A ground-state mean from energy bounds: the XXZ model on a star with three arms

Each site has a spin ½ with Pauli matrices X, Y, Z, and a string is a product of these. Enclose ⟨O⟩ in any ground state, for
  (a) H = X₁X₂ + Y₁Y₂ + X₁X₃ + Y₁Y₃ + X₁X₄ + Y₁Y₄ + 3Z₁Z₂ + 3Z₁Z₃ + 3Z₁Z₄
    O = −Z₁Z₂ − Z₁Z₃ − Z₁Z₄
  (b) H = X₁X₂ + Y₁Y₂ + X₁X₃ + Y₁Y₃ + X₁X₄ + Y₁Y₄ + 2Z₁Z₂ + 2Z₁Z₃ + 2Z₁Z₄
    O = −Z₁Z₂

Bounds are rounded outwards (lower ones down, upper ones up). Percentages come from the rounded numbers as printed.

(a) For an upper bound, start from the uniform mixture with Z₁Z₂ = Z₁Z₃ = Z₁Z₄ = −1. With c = cos θ and s = sin θ, U = exp(iθG/2) has U†PU = cP + i·sPG if P anticommutes with G. Apply U in turn for
  G = X₁Y₃Z₄, c₁ = 24/25, s₁ = 7/25
  G = X₁Z₃Y₄, c₂ = 24/25, s₂ = 7/25
  G = X₁Y₂Z₃, c₃ = 24/25, s₃ = 7/25
Only products of the fixed strings have nonzero means in the starting state, so ⟨X₁X₂⟩ = −c₁s₃ = −168/625, ⟨Y₁Y₂⟩ = −c₂s₃ = −168/625, ⟨X₁X₃⟩ = −s₁c₂c₃ = −4032/15625, ⟨Y₁Y₃⟩ = −s₁ = −7/25, ⟨X₁X₄⟩ = −c₁s₂ = −168/625, ⟨Y₁Y₄⟩ = −s₂c₃ = −168/625, ⟨Z₁Z₂⟩ = −c₁c₂ = −576/625, ⟨Z₁Z₃⟩ = −c₂c₃ = −576/625, ⟨Z₁Z₄⟩ = −c₁c₃ = −576/625. This gives ⟨H⟩ = −168/625 − 168/625 − 4032/15625 − 7/25 − 168/625 − 168/625 + 3·(−576/625) + 3·(−576/625) + 3·(−576/625) ≤ −9.9076.

If K = H + λO has ⟨K⟩ ≥ L in every state, then in a ground state λ⟨O⟩ is at least L minus the trial energy.

For λ = 1/2, K = X₁X₂ + Y₁Y₂ + X₁X₃ + Y₁Y₃ + X₁X₄ + Y₁Y₄ + (5/2)Z₁Z₂ + (5/2)Z₁Z₃ + (5/2)Z₁Z₄. On any set of mutually anticommuting strings P, Σ⟨P⟩² ≤ 1, because the operator Σ⟨P⟩P has the mean Σ⟨P⟩² and squares to that same number. These inequalities can be added with weights. The weighted sets
  1 × {Y₁Y₂, X₁X₄, Z₁Z₃}
  1 × {X₁X₂, Y₁Y₃, Z₁Z₄}
  1 × {X₁X₃, Y₁Y₄, Z₁Z₂}
add up to ⟨X₁X₂⟩² + ⟨Y₁Y₂⟩² + ⟨X₁X₃⟩² + ⟨Y₁Y₃⟩² + ⟨X₁X₄⟩² + ⟨Y₁Y₄⟩² + ⟨Z₁Z₂⟩² + ⟨Z₁Z₃⟩² + ⟨Z₁Z₄⟩² ≤ 3. By Cauchy–Schwarz, with each squared coupling divided by its coefficient in that sum,
  ⟨K⟩² ≤ 3·(1 + 1 + 1 + 1 + 1 + 1 + (25/4)/1 + (25/4)/1 + (25/4)/1) = 297/4,
so ⟨O⟩ ≥ (−√(297/4) + 9.9076)/(1/2) ≥ 2.581.

For λ = −1, K = X₁X₂ + Y₁Y₂ + X₁X₃ + Y₁Y₃ + X₁X₄ + Y₁Y₄ + 4Z₁Z₂ + 4Z₁Z₃ + 4Z₁Z₄. The weighted sets
  1 × {Y₁Y₂, X₁X₄, Z₁Z₃}
  1 × {X₁X₂, Y₁Y₃, Z₁Z₄}
  1 × {X₁X₃, Y₁Y₄, Z₁Z₂}
add up to ⟨X₁X₂⟩² + ⟨Y₁Y₂⟩² + ⟨X₁X₃⟩² + ⟨Y₁Y₃⟩² + ⟨X₁X₄⟩² + ⟨Y₁Y₄⟩² + ⟨Z₁Z₂⟩² + ⟨Z₁Z₃⟩² + ⟨Z₁Z₄⟩² ≤ 3. By Cauchy–Schwarz,
  ⟨K⟩² ≤ 3·(1 + 1 + 1 + 1 + 1 + 1 + 16 + 16 + 16) = 162,
so ⟨O⟩ ≤ (√162 − 9.9076) ≤ 2.821.

Hence 2.581 ≤ ⟨O⟩ ≤ 2.821, which is 4.0% of [−3, 3]. Numerically (uncertified) ⟨O⟩ ≈ 2.732.

(b) For an upper bound, start from the uniform mixture with Z₁Z₂ = Z₁Z₃ = Z₁Z₄ = −1. Apply U in turn for
  G = X₁Y₃Z₄, c₁ = 15/17, s₁ = 8/17
  G = X₁Z₃Y₄, c₂ = 12/13, s₂ = 5/13
  G = X₁Y₂Z₄, c₃ = 12/13, s₃ = 5/13
Then ⟨X₁X₂⟩ = −c₂s₃ = −60/169, ⟨Y₁Y₂⟩ = −c₁s₃ = −75/221, ⟨X₁X₃⟩ = −s₁c₂ = −96/221, ⟨Y₁Y₃⟩ = −s₁c₃ = −96/221, ⟨X₁X₄⟩ = −c₁s₂c₃ = −900/2873, ⟨Y₁Y₄⟩ = −s₂ = −5/13, ⟨Z₁Z₂⟩ = −c₁c₂ = −180/221, ⟨Z₁Z₃⟩ = −c₂c₃ = −144/169, ⟨Z₁Z₄⟩ = −c₁c₃ = −180/221. This gives ⟨H⟩ = −60/169 − 75/221 − 96/221 − 96/221 − 900/2873 − 5/13 + 2·(−180/221) + 2·(−144/169) + 2·(−180/221) ≤ −7.2231.

For λ = 3/2, K = X₁X₂ + Y₁Y₂ + X₁X₃ + Y₁Y₃ + X₁X₄ + Y₁Y₄ + (1/2)Z₁Z₂ + 2Z₁Z₃ + 2Z₁Z₄. The weighted sets
  2 × {Y₁Y₂, X₁X₄, Z₁Z₃}
  2 × {X₁X₂, Y₁Y₃, Z₁Z₄}
  1 × {Y₁Y₂, X₁X₃, Z₁Z₄}
  1 × {X₁X₂, Y₁Y₄, Z₁Z₃}
  1 × {X₁X₃, Y₁Y₄, Z₁Z₂}
add up to 3⟨X₁X₂⟩² + 3⟨Y₁Y₂⟩² + 2⟨X₁X₃⟩² + 2⟨Y₁Y₃⟩² + 2⟨X₁X₄⟩² + 2⟨Y₁Y₄⟩² + ⟨Z₁Z₂⟩² + 3⟨Z₁Z₃⟩² + 3⟨Z₁Z₄⟩² ≤ 7. By Cauchy–Schwarz,
  ⟨K⟩² ≤ 7·(1/3 + 1/3 + 1/2 + 1/2 + 1/2 + 1/2 + (1/4)/1 + 4/3 + 4/3) = 469/12,
so ⟨O⟩ ≥ (−√(469/12) + 7.2231)/(3/2) ≥ 0.647.

For λ = −3, K = X₁X₂ + Y₁Y₂ + X₁X₃ + Y₁Y₃ + X₁X₄ + Y₁Y₄ + 5Z₁Z₂ + 2Z₁Z₃ + 2Z₁Z₄. The weighted sets
  3 × {Y₁Y₂, X₁X₄, Z₁Z₃}
  2 × {Y₁Y₃, X₁X₄, Z₁Z₂}
  3 × {X₁X₂, Y₁Y₃, Z₁Z₄}
  5 × {X₁X₃, Y₁Y₄, Z₁Z₂}
add up to 3⟨X₁X₂⟩² + 3⟨Y₁Y₂⟩² + 5⟨X₁X₃⟩² + 5⟨Y₁Y₃⟩² + 5⟨X₁X₄⟩² + 5⟨Y₁Y₄⟩² + 7⟨Z₁Z₂⟩² + 3⟨Z₁Z₃⟩² + 3⟨Z₁Z₄⟩² ≤ 13. By Cauchy–Schwarz,
  ⟨K⟩² ≤ 13·(1/3 + 1/3 + 1/5 + 1/5 + 1/5 + 1/5 + 25/7 + 4/3 + 4/3) = 10517/105,
so ⟨O⟩ ≤ (√(10517/105) − 7.2231)/3 ≤ 0.929.

Hence 0.647 ≤ ⟨O⟩ ≤ 0.929, which is 14% of [−1, 1]. Numerically ⟨O⟩ ≈ 0.837.